Replacing an exponential by a rational function for a Gaussian well on the line

(a) A particle on the line has H = −d²/dx² + V with V = x²/4 − 12e^(−x²) (ħ²/2m = 1). E₀ is its lowest energy among odd states. Enclose E₀ using only rational arithmetic for the lower bound.
(b) As in (a), with V = x² − 12e^(−x²).
(c) As in (a), with V = 4x² − 12e^(−x²).

Bounds are rounded outwards (lower ones down, upper ones up). Gaps and percentages come from the rounded numbers as printed.

(a) Writing ψ = xf(|x|) makes f a radial function in 3 dimensions, with ∇²f = f″ + 2f′/x and weight x². Below, x stands for |x|.

For real W(x), integrating ‖f′ + Wf‖² by parts gives H = A†A + U, with A = d/dx + W and U = V + div W − W², where div W = W′ + 2W/x (it is enough to treat f that vanish near x = 0). As A†A ≥ 0, E₀ ≥ inf U, and a number lies under U if the difference can be written with no negative term. Cutting the series of e^(x²) makes the well deeper, so V may be replaced by a rational function under it.

With V ≥ x²/4 − 12/(1 + x²) and W = 5x/(x² + 2),
  div W − W² = −10(2x² − 3)/(x² + 2)²
  (x² + 1)(x² + 2)²(U + 19/4) = x⁸/4 + 6x⁶ − 25x⁴/4 + x² + 1 = (x² − 2/3)²(x⁴/4 + 19x²/3 + 25/12) + 26x²/27 + 2/27 ≥ 0
so E₀ ≥ −19/4 = −4.75.

With V ≥ x²/4 − 12/(1 + x² + x⁴/2) and W = 6x/(x² + 2),
  div W − W² = −6(5x² − 6)/(x² + 2)²
  (x² + 2)²(x⁴ + 2x² + 2)(U + 63/16) = x¹⁰/4 + 87x⁸/16 − 23x⁶/8 + 89x⁴/8 − 19x² + 15/2 = (x² − 2/3)²(x⁶/4 + 277x⁴/48 + 113x²/24 + 11/6) + (2809/216)(x² − 38/53)² ≥ 0
so E₀ ≥ −63/16 > −3.938.

With V ≥ x²/4 − 12/(1 + x² + x⁴/2 + x⁶/6) and W = 6x/(x² + 2),
  div W − W² = −6(5x² − 6)/(x² + 2)²
  (x² + 2)²(x⁶ + 3x⁴ + 6x² + 6)(U + 23/6) = x¹²/4 + 67x¹⁰/12 + 7x⁸/3 + 245x⁶/6 + 29x⁴ − 62x² + 20 = (x² − 1/2)²(x⁸/4 + 35x⁶/6 + 389x⁴/48 + 2279x²/48 + 4765/64) + 7x²/12 + 355/256 ≥ 0
so E₀ ≥ −23/6 > −3.834.

Upper bound. With the true V, f = e^(−ax²/2) has ⟨H⟩ = 3a/2 + 3/(8a) − 12(a/(a + 1))^(3/2), least near a = 2.24. For a = 7/3, E₀ ≤ 7/2 + 9/56 − 12(7/10)^(3/2) < −3.367.

So −3.834 ≤ E₀ ≤ −3.367, a gap of 14% of the kinetic energy (3.27). Numerically (uncertified) E₀ ≈ −3.4381. On the same scale the lower bounds −4.750, −3.938 and −3.834 miss it by 40%, 15% and 12%, and the upper by 2.2%.

(b) With V ≥ x² − 12/(1 + x²) and W = 21x/(2(x² + 4)),
  div W − W² = −21(19x² − 24)/(4(x² + 4)²)
  (x² + 1)(x² + 4)²(U + 25/6) = x⁸ + 79x⁶/6 − 201x⁴/4 + 185x²/4 + 2/3 = x²(x² − 5/3)²(x² + 33/2) + 71x⁴/36 + 5x²/12 + 2/3 ≥ 0
so E₀ ≥ −25/6 > −4.167.

With V ≥ x² − 12/(1 + x² + x⁴/2) and W = 23x/(2(x² + 4)),
  div W − W² = −69(7x² − 8)/(4(x² + 4)²)
  (x² + 4)²(x⁴ + 2x² + 2)(U + 27/8) = x¹⁰ + 107x⁸/8 − 53x⁶ + 141x⁴/4 + 73x²/2 = x²(x² − 2)²(x⁴ + 139x²/8 + 73/8) + 27x⁶/8 + 9x⁴/4 ≥ 0
so E₀ ≥ −27/8 = −3.375.

With V ≥ x² − 12/(1 + x² + x⁴/2 + x⁶/6) and W = 237x/(20(x² + 4)),
  div W − W² = −237(217x² − 240)/(400(x² + 4)²)
  (x² + 4)²(x⁶ + 3x⁴ + 6x² + 6)(U + 249/80) = x¹² + 1129x¹⁰/80 − 9667x⁸/200 + 663x⁶/400 + 1116x⁴/25 + 9993x²/200 = x²(x² − 2)²(x⁶ + 1449x⁴/80 + 4023x²/200 + 3867/400) + 57x⁴/20 + 2259x²/200 ≥ 0
so E₀ ≥ −249/80 > −3.113.

Upper bound. With the true V, f = e^(−ax²/2) has ⟨H⟩ = 3a/2 + 3/(2a) − 12(a/(a + 1))^(3/2), least near a = 2.48. For a = 5/2, E₀ ≤ 15/4 + 3/5 − 12(5/7)^(3/2) = 87/20 − 60√35/49 < −2.894.

So −3.113 ≤ E₀ ≤ −2.894, a gap of 6.0% of the kinetic energy (3.66). Numerically (uncertified) E₀ ≈ −2.9401. On the same scale the lower bounds −4.167, −3.375 and −3.113 miss it by 34%, 12% and 4.7%, and the upper by 1.3%.

(c) With V ≥ 4x² − 12/(1 + x²) and W = 13x/(x² + 4),
  div W − W² = −156(x + 1)(x − 1)/(x² + 4)²
  (x² + 1)(x² + 4)²(U + 9/4) = 4x⁸ + 153x⁶/4 − 207x⁴/4 + 22x² = x²(x² − 2/3)²(4x² + 523/12) + 55x⁴/12 + 71x²/27 ≥ 0
so E₀ ≥ −9/4 = −2.25.

With V ≥ 4x² − 12/(1 + x² + x⁴/2) and W = 14x/(x² + 4),
  div W − W² = −14(13x² − 12)/(x² + 4)²
  (x² + 4)²(x⁴ + 2x² + 2)(U + 8/5) = 4x¹⁰ + 208x⁸/5 − 30x⁶ + 132x⁴/5 − 76x²/5 + 16/5 = (x² − 2/5)²(4x⁶ + 224x⁴/5 + 5x² + 20) + x⁶/5 + 404x⁴/125 ≥ 0
so E₀ ≥ −8/5 = −1.6.

With V ≥ 4x² − 12/(1 + x² + x⁴/2 + x⁶/6) and W = 43x/(3(x² + 4)),
  div W − W² = −172(10x² − 9)/(9(x² + 4)²)
  (x² + 4)²(x⁶ + 3x⁴ + 6x² + 6)(U + 23/15) = 4x¹² + 683x¹⁰/15 + 439x⁸/45 + 386x⁶/5 + 446x⁴/15 − 1288x²/15 + 136/5 = (x² − 1/2)²(4x⁸ + 743x⁶/15 + 152x⁴/3 + 1376x²/15 + 544/5) + 343x⁸/45 + 95x⁶/4 ≥ 0
so E₀ ≥ −23/15 > −1.534.

Upper bound. With the true V, f = e^(−ax²/2) has ⟨H⟩ = 3a/2 + 6/a − 12(a/(a + 1))^(3/2), least near a = 3.17. For a = 13/4, E₀ ≤ 39/8 + 24/13 − 12(13/17)^(3/2) < −1.303.

So −1.534 ≤ E₀ ≤ −1.303, a gap of 4.9% of the kinetic energy (4.73). Numerically (uncertified) E₀ ≈ −1.3244. On the same scale the lower bounds −2.250, −1.600 and −1.534 miss it by 20%, 5.8% and 4.4%, and the upper by 0.45%.